A correlation in the Ising model with couplings of both signs on the sodalite net with two types of bond

The infinite sodalite net has sites A to F in each cell (x,y,z). With a bare letter meaning cell 0, the bonds of type 1 are the translates of A–D(1,0,0), A–E(0,0,−1), B–D, B–F(0,0,−1), C–E and C–F(1,0,0); those of type 2 are the translates of A–B, A–C, B–C(0,1,0), D–E(0,1,0), D–F and E–F. Each site has a spin + or −, and δᵢⱼ is 1 for equal spins and 0 otherwise. The Boltzmann weight has a factor (4/3)^δᵢⱼ for each bond of type 1 and (3/5)^δᵢⱼ for each bond of type 2. Up to a shift of the energy's zero, that is H = −ΣJσᵢσⱼ with βJ₁ = 0.144 and βJ₂ = −0.255. Bound ⟨δᵢⱼ⟩ on sites E and F, averaged over the lattice's symmetries, in any periodic Gibbs state.

Bounds are rounded outwards (lower ones down, upper ones up), and the gaps between them come from the printed numbers.

Averaging over lattice symmetries and reversing all spins keeps a state Gibbs. In a Gibbs state any finite set of free sites has Boltzmann probabilities given its boundary (the Dobrushin–Lanford–Ruelle equations), but the boundary's distribution is unknown. So any quantity's average lies between its least and greatest conditional mean, and terms that average to zero by symmetry may be added to it first. The tables give these conditional means, with one boundary state for each distinct row of means, and in each ⟨X⟩ is the wanted average.

Let site 0 = A be free, with the boundary 1 = D(1,0,0), 2 = E(0,0,−1), 3 = B, 4 = C. Take X = (δ₀₃ + δ₀₄)/2.
boundary | odds +:− | X
++++ | 16:25 | 16/41
+++− | 16:9 | 1/2
++−− | 400:81 | 81/481
+−++ | 9:25 | 9/34
X is least at ++−−, so ⟨X⟩ ≥ 81/481. X is greatest at +++−, so ⟨X⟩ ≤ 1/2.

Let sites 0 = A and 1 = B be free, with the boundary 2 = D(1,0,0), 3 = E(0,0,−1), 4 = C, 5 = D, 6 = F(0,0,−1), 7 = C(0,1,0). Take X = δ₀₁ and Y = (δ₀₄ + δ₁₇)/2. By symmetry ⟨X⟩ = ⟨Y⟩.
boundary | odds ++:+−:−+:−− | X | Y | X + (8/15)(X − Y) | X − (4/11)(X − Y)
++++++ | 256:400:400:225 | 0.3755 | 0.5121 | 0.303 | 0.425
+++++− | 256:144:400:81 | 337/881 | 0.3547 | 0.397 | 0.372
++++−+ | 144:400:225:225 | 369/994 | 0.459 | 0.324 | 0.403
++++−− | 16:16:25:9 | 25/66 | 19/44 | 0.351 | 0.398
+++−−+ | 1296:6400:2025:3600 | 0.3675 | 0.4135 | 0.343 | 0.384
+++−−− | 144:256:225:144 | 288/769 | 400/769 | 0.2968 | 3616/8459
++−++− | 6400:3600:3600:729 | 0.4975 | 0.3021 | 0.602 | 0.426
++−+−+ | 144:400:81:81 | 225/706 | 0.2741 | 0.342 | 0.302
++−+−− | 400:400:225:81 | 0.435 | 0.356 | 0.477 | 0.406
++−−−+ | 1296:6400:729:1296 | 0.2666 | 0.2083 | 0.298 | 0.245
+−++−+ | 9:25:25:25 | 17/42 | 17/42 | 0.405 | 0.405
+−++−− | 9:9:25:9 | 9/26 | 9/26 | 0.346 | 0.346
X + (8/15)(X − Y) is least at +++−−−, so ⟨X⟩ ≥ 0.2968. X − (4/11)(X − Y) is greatest at +++−−−, so ⟨X⟩ ≤ 3616/8459.

Using every such identity gives a linear program for the boundary states' probabilities. Each row below adds one set of free sites, which replaces any that it contains. Gaps are relative to |⟨δᵢⱼ⟩ − 1/2|, the distance from random states, which is 0.130 at the last row's midpoint.
region added | unknowns | ⟨δᵢⱼ⟩ ≥ | ⟨δᵢⱼ⟩ ≤ | gap | time
each single site | 6 | 0.168 | 0.500 | 255% | <0.01 s
A, B | 20 | 0.299 | 0.428 | 99.2% | 0.01 s
A, D(1,0,0) | 40 | 0.312 | 0.416 | 80% | 0.03 s
E(0,0,−1), A, B | 64 | 0.320 | 0.411 | 70% | 0.03 s
A, B, C | 136 | 0.342 | 0.393 | 39% | 0.4 s
E(0,0,−1), F(0,0,−1), A, B | 116 | 0.342 | 0.393 | 39% | 0.07 s
A, B, C, D(1,0,0), F(1,0,0) | 512 | 0.356 | 0.384 | 22% | 1 s
A, C, E(1,0,0), F(1,0,0), A(1,0,1), B(1,0,1) | 1,536 | 0.359 | 0.383 | 18% | 15 s
A, C, D(1,0,0), E(1,0,0), F(1,0,0), A(1,0,1), B(1,0,1) | 1,056 | 0.359 | 0.382 | 18% | 7 s

In row 7, the range is [0.310, 0.434] from one region and its own symmetries alone, the same with identities between single sites and [0.355, 0.384] with those between pairs. With the weight (4/3)^(δᵢⱼ) changed to w^(δᵢⱼ), row 7 gives [0.367, 0.383] at w = 11/10, [0.364, 0.383] at w = 6/5, [0.324, 0.391] at w = 5/3 and [0.220, 0.424] at w = 5/2.